Temple and Lehmann bounds for the arctan-regularized Coulomb potential in two dimensions, |m| = 1

In the continuum in two dimensions, H = −½∇² + V(r) in atomic units, with V(r) = −arctan(0.05r)/r. Bound the lowest level E with |m| = 1, using N-term polynomials in r times r^(3/2) e^(−0.1r) or in r² times r^(3/2) e^(−0.003r²) as reduced radial functions. Errors are relative to the binding energy.

Bounds are rounded outwards (lower ones down, upper ones up), and Temple's parameter ρ is rounded down. Errors and the gap come from the printed numbers.

Temple's bound, E ≥ ⟨H⟩ − σ²/(ρ − ⟨H⟩) with σ² = ⟨H²⟩ − ⟨H⟩², follows from (H − E)(H − ρ) ≥ 0. It needs a ρ above ⟨H⟩ and no higher than the rest of this sector's spectrum. Interval arithmetic shows V + 0.375/r² ≥ −0.020007 + 0.00033408/sinh²(0.032r) − 0.0285186048 sech²(0.032r). That Pöschl–Teller potential, a constant plus ½[α²s(s − 1)/sinh²(αr) − α²b(b + 1) sech²(αr)] with α = 0.032, s = 1.45 and b = 6.98, adds ½[−α²(b − s − 2n)²] to that constant for n nodes. It therefore has its second level at −0.020007 + ½[−(0.032·3.53)²] ≈ −0.026387, so take ρ = −0.0264. For reference, node counting gives −0.0353926081 < E < −0.0353926080. The tables give the N-term Ritz upper bound, that state's variance and Temple bound, and Lehmann's lower bound. Brackets give errors from the middle of the node count's interval.

For u = r^(3/2) e^(−0.1r), Hu/u = 0.15/r − 0.005 − arctan(0.05r)/r. ⟨1/r⟩ = 1/15 ≈ 0.0666667 and ⟨arctan(0.05r)/r⟩ ≈ 0.0396243, so ⟨H⟩ ≈ −0.0346243. The square is 0.0225/r² − 0.0015/r + 0.000025 − 0.3 arctan(0.05r)/r² + 0.01 arctan(0.05r)/r + arctan²(0.05r)/r², so ⟨H²⟩ ≈ 0.00015000 − 0.00010000 + 0.00002500 − 0.00085581 + 0.00039624 + 0.00160830 ≈ 0.00122373 and σ² ≈ 0.00002489. Temple subtracts 0.00002489/0.008224 ≈ 0.003027.
With u normalized and ru added, the matrices of 1, H and H² are S ≈ [[1, 20], [20, 500]], H ≈ [[−0.0346243, −0.681131], [−0.681131, −15.8504]] and G ≈ [[0.00122373, 0.023305], [0.023305, 0.515679]]. From the unrounded entries, Ritz's equation is λ² + 0.0591728λ + 0.000848686 ≈ 0. Lehmann's bound, the best Temple bound in the span, is the root below ρ of det(G − ρH − λ(H − ρS)), here λ² + 0.00601201λ − 0.00107274 ≈ 0.
N | Ritz | its σ² | its Temple bound | Lehmann
1 | −0.03462 (2.2%) | 0.0000249 | −0.0377 (6.5%) | −0.0377 (6.5%)
2 | −0.03475 (1.8%) | 0.0000358 | −0.0391 (10%) | −0.03590 (1.4%)
3 | −0.035121 (0.77%) | 9.24×10⁻⁶ | −0.03619 (2.3%) | −0.035452 (0.17%)
4 | −0.035354 (0.11%) | 1.28×10⁻⁶ | −0.03550 (0.30%) | −0.035438 (0.13%)
6 | −0.035380 (0.036%) | 1.83×10⁻⁶ | −0.03559 (0.56%) | −0.035410 (0.049%)
8 | −0.03539159 (0.0029%) | 4.56×10⁻⁸ | −0.0353967 (0.012%) | −0.0353951 (0.0070%)
At N = 8 (1.7 s), the Ritz state's innermost 1% of probability carries 24% of σ², and its outermost 1% carries 40%.

For u = r^(3/2) e^(−0.003r²), Hu/u = 0.012 − 0.000018r² − arctan(0.05r)/r. ⟨r²⟩ = 1000/3 ≈ 333.33333 and ⟨arctan(0.05r)/r⟩ ≈ 0.041335803, so ⟨H⟩ ≈ −0.035335803. The square is 0.000144 − 0.000000432r² + 0.000000000324r⁴ − 0.024 arctan(0.05r)/r + 0.000036r arctan(0.05r) + arctan²(0.05r)/r², so ⟨H²⟩ ≈ 0.00014400000 − 0.00014400000 + 0.00005400000 − 0.00099205928 + 0.00046115649 + 0.00172659264 ≈ 0.00124968985 and σ² ≈ 1.0709×10⁻⁶. Temple subtracts (1.0709×10⁻⁶)/0.0089358 ≈ 0.0001198.
Adding r²u gives S ≈ [[1, 333.333], [333.333, 166667]], H ≈ [[−0.0353358, −11.8099], [−11.8099, −5347.08]] and G ≈ [[0.00124969, 0.418837], [0.418837, 176.051]]. From the unrounded entries, Ritz's equation is λ² + 0.06053600λ + 0.0008904514 ≈ 0. Lehmann's is λ² + 0.05471034λ + 0.0006828790 ≈ 0.
N | Ritz | its σ² | its Temple bound | Lehmann
1 | −0.0353358 (0.16%) | 1.07×10⁻⁶ | −0.035456 (0.18%) | −0.035456 (0.18%)
2 | −0.035337 (0.16%) | 1.10×10⁻⁶ | −0.035461 (0.19%) | −0.035444 (0.15%)
3 | −0.0353913 (0.0037%) | 5.06×10⁻⁸ | −0.0353970 (0.012%) | −0.0353969 (0.012%)
4 | −0.03539135 (0.0036%) | 4.74×10⁻⁸ | −0.0353967 (0.012%) | −0.0353954 (0.0079%)
6 | −0.035392559 (0.00014%) | 2.81×10⁻⁹ | −0.03539288 (0.00077%) | −0.03539283 (0.00063%)
8 | −0.0353926051 (8.3×10⁻⁶%) | 2.34×10⁻¹⁰ | −0.035392632 (0.000068%) | −0.035392629 (0.000059%)
At N = 8 (1.7 s), the Ritz state's innermost 1% of probability carries 15% of σ², and its outermost 1% carries 27%. The node count's ρ = −0.0262 would take Lehmann's bound to −0.035392627 (0.000054%).

With ρ = −0.0264, the tables give at best −0.035392629 ≤ E ≤ −0.0353926051, a gap of 0.000068%.